Bounds on the magnetization curve of the mixed-spin (1, 1/2) Heisenberg antiferromagnet on the two-sublattice body-centred cubic lattice

Spins 1 (A sites) and 1/2 (B sites) sit on the infinite body-centred cubic lattice. Its 3D cell has two sites (A, B), and B(−1,0,0) is B shifted by (−1,0,0) cells. Each cell's eight bonds are equivalent, with J = 1: A–B, A–B(−1,0,0), A–B(0,−1,0), A–B(0,0,−1), A–B(−1,−1,0), A–B(−1,0,−1), A–B(0,−1,−1), A–B(−1,−1,−1).
H = Σ J Sᵢ·Sⱼ − h Σ Sᶻᵢ counts each bond once, with ħ = 1. Bound the ground-state energy per site e at every h ≥ 0, and the field h* at which all spins become polarized.

Decimal bounds and ranges are rounded outwards (lower ends down, upper ends up). Gaps come from the rounded bounds.

Let c be the mean of ⟨S·S⟩ over the bonds, and m that of ⟨Sᶻ⟩, which by site letter is m = (1/2)m(A) + (1/2)m(B). Then e = 4c − hm. A piece with total spin T has Tᶻ ≤ T, so any rising line under its levels, plotted against T, is an operator inequality in Tᶻ. Averaged over the piece's symmetry copies, it holds for these means in any state. S₁, S₂, … are a piece's spins as listed, and a sum of spins shares its letter with its quantum number.

The bond B–A has levels −1, 1/2 at T = 1/2, 3/2, so c ≥ max[−1, (3/2)m(A) + (3/2)m(B) − 7/4].
(a) On the eight-arm star {B, A, A(1,0,0), A(0,1,0), A(0,0,1), A(1,1,0), A(1,0,1), A(0,1,1), A(1,1,1)}, K = S₂+…+S₉ and T = S₁+K give S₁·K = (1/2)T(T+1) − (1/2)K(K+1) − 3/8. Its lowest level for each T is −1, −3/2, −2, −5/2, −3, −7/2, −4, −9/2, 4 at T = 1/2, 3/2, 5/2, 7/2, 9/2, 11/2, 13/2, 15/2, 17/2, and Tᶻ averages to 8m(A) + m(B). So
  8c ≥ max[−9/2, 68m(A) + (17/2)m(B) − 273/4].

Minimizing e under these, with c ≤ 1/2, |m(A)| ≤ 1 and |m(B)| ≤ 1/2, gives a broken line:
h | optimal c | optimal m(A), m(B) | e ≥
0 to 12 | −9/16 | 7/24, 1/2 | −9/4 − (19/48)h
above 12 | 1/2 | 1, 1/2 | 2 − (3/4)h
As e is concave in h, and its slope is at least −3/4, only the corners need proof, each by a positive combination of the inequalities:
  h = 0: e = 4c ≥ −9/4
  h = 12: e = 2(2c − 3m(A) − 3m(B)) ≥ −7

Trial states give upper bounds. In the cone state the spins have azimuth 0° at A, 180° at B in every cell, and one polar angle θ. So e ≤ −2 sin²θ + 2 cos²θ − (3/4)h cos θ, which is least at cos θ = (3/32)h, up to 1.
State 1 has A down and the rest up: c = −1/2 and m = −1/4, so e ≤ −2 + (1/4)h.
State 2 has B down and the rest up: c = −1/2 and m = 1/4, so e ≤ −2 − (1/4)h.
State 3 has all spins up: c = 1/2 and m = 3/4, so e ≤ 2 − (3/4)h.

The pieces are added one at a time below. Gaps are relative to 2.000, the size of the trial energy at h = 0. The last column is what the inequalities allow once e is at most the trial energy, before that is rounded.
h | e ≥ from bonds | with (a) | e ≤ | gap | m over its saturated value
0 | −4.000 | −2.250 | −2.000 (state 1) | 13% | ≤ 0.56
2 | −4.500 | −3.042 | −2.500 (state 2) | 27% | 0.16 to 0.60
4 | −5.000 | −3.834 | −3.000 (state 2) | 42% | 0.25 to 0.67
6 | −5.500 | −4.625 | −3.500 (state 2) | 56% | 0.27 to 0.78
8 | −6.000 | −5.417 | −4.250 (cone) | 58% | 0.33 to 0.92
10 | −6.500 | −6.209 | −5.515 (cone) | 35% | 0.43 to 0.99

Above h = 12 the lower bound equals the polarized state's energy, so h* ≤ 12. The cone is lower than that state up to h = 32/3. Small tilts εu, with u = −1, 2 on A, B, do better. As Σ(uᵢ − uⱼ)² is 72, they change a cell's energy by ε²/2 times hΣSᵢuᵢ² − ΣJSᵢSⱼ(uᵢ − uⱼ)² = 3h − 36, which is negative for h < 12. So h* = 12 exactly.